Temple's bound with a proved gap for a C₇H₅ radical with one square and one pentagon in the Hubbard model

The molecule is C₇H₅, with the SMILES [CH]1C=CC2=C1C=C2. Its seven carbons, numbered in that order, have one π orbital each, and the eight bonds are 1–2–…–7, 1–5 and 4–7. The Hamiltonian is H = −t Σ hᵢⱼ + U Σ nᵢ↑nᵢ↓, where hᵢⱼ = Σσ (c†ᵢσ cⱼσ + h.c.) hops along a bond. Here t = 1 and U = 1, so energies are in units of t.

With seven π electrons and total spin 1/2, this finite lattice model has 784 multiplets, with energies E₀ ≤ E₁ ≤ …. We bound E₀ from both sides, using only products of the Hamiltonian with vectors.

Bounds are rounded outwards: lower ones (including Temple's ρ) down, and upper ones (the mean energies) up. Differences and percentages come from the printed numbers.

Temple's inequality says that a state with mean energy m and variance σ² gives E₀ ≥ m − σ²/(ρ − m), provided that m < ρ ≤ E₁. It follows from ⟨(H − E₀)(H − ρ)⟩ ≥ 0. A Ritz value for E₁ is an upper bound, so it can't serve as ρ. But the repulsion is positive, so no level Eⱼ falls as U grows, and at U = 0 all are known. The Hückel levels are −2.377, −1.274, −0.802, 0, 0.555, 1.651 and 2.247. Listing their occupations from the lowest up, the free doublets begin:

level | occupations | energy
E₀ | 2221 | −8.906
E₁ | 22201 | −8.351
E₂ | 2212 | −8.104
E₃ | 2122 | −7.632
E₄–E₅ | 22111 | −7.549
E₆ | 222001 | −7.255
E₇–E₈ | 21211 | −7.077
E₉ | 22102 | −6.994
E₁₀ | 22021 | −6.747

The free E₁ gives ρ = −8.352, but at U = 1 the best trial state has m = −7.315571, which is above it. So start from E₁₀ ≥ −6.748 and raise U in steps, with the start and the steps planned from the numerical low spectrum up to the final U. Eⱼ ≥ x means that at most j levels lie below x, so finding i of them in a window under x leaves at most j − i below the window, there and at all larger U. Residuals verify each value to 10⁻⁴ (0.02 s in all, without the planning).

U | known | eigenvalues found below that | conclusion
0.1 | E₁₀ ≥ −6.748 | −6.8208, −6.8948, −6.8975 | E₇ ≥ −6.898
0.2 | E₇ ≥ −6.898 | −6.9032 | E₆ ≥ −6.904
0.35 | E₆ ≥ −6.904 | −6.9223, −6.9516, −7.0476 | E₃ ≥ −7.048
0.6 | E₃ ≥ −7.048 | −7.0993 | E₂ ≥ −7.100
0.75 | E₂ ≥ −7.100 | −7.1510 | E₁ ≥ −7.152

So ρ = −7.152 is valid at U = 1, whereas such a chain from E₆ or E₇ is estimated to end near −7.45 or −7.38. The trial states are Lanczos vectors grown from the free ground doublet, which has Σ⟨nᵢ↑nᵢ↓⟩ = 2×0.2660 + 0.2653 + 2×0.2658 + 2×0.1896 = 1.7081, and so m ≈ −8.906 + 1×1.7081. The tridiagonal matrix begins with −7.20, −1.80, −0.92, 0.56, 2.12 on its diagonal and 0.73, 2.01, 3.36, 4.07 beside it. Lehmann's bound is Temple's for the vector of the same Krylov space that makes it highest. Widths are shares of the 0.118 that m gains in all.

Lanczos steps | m ≥ E₀ | σ² | ρ − m | Temple | width | Lehmann | width
0 | −7.198 | 0.539 | 0.046 | −19.0 | 10002% | −19.0 | 10002%
1 | −7.296 | 0.0710 | 0.144 | −7.79 | 419% | −7.74 | 376%
2 | −7.3085 | 0.0248 | 0.1565 | −7.47 | 137% | −7.43 | 103%
3 | −7.3127 | 0.0118 | 0.1607 | −7.387 | 63% | −7.357 | 38%
4 | −7.314 | 0.00438 | 0.162 | −7.342 | 24% | −7.331 | 14%
6 | −7.31546 | 0.000587 | 0.16346 | −7.3191 | 3.1% | −7.3178 | 2.0%
8 | −7.315565 | 0.000034 | 0.163565 | −7.31578 | 0.18% | −7.31573 | 0.14%
10 | −7.315571 | 0.0000016 | 0.163571 | −7.315581 | 0.0085% | −7.315580 | 0.0076%

Taking E₀ ≈ −7.315571, after two steps the upper bound is off by 0.0071 and Temple's by 0.15. The inequality allows the admixed states to sit at ρ, 0.164 above E₀, while their typical excitation energy σ²/(m − E₀) is 0.0248/0.0071 ≈ 3.5. The numerical E₁ ≈ −6.795 in place of ρ would narrow Temple's last bracket by a factor of 3.18. Temple's last bound is −7.315581, and Lehmann's best gives −7.315580 ≤ E₀ ≤ −7.315571. This doublet is nondegenerate, with the next at least 0.163571 higher.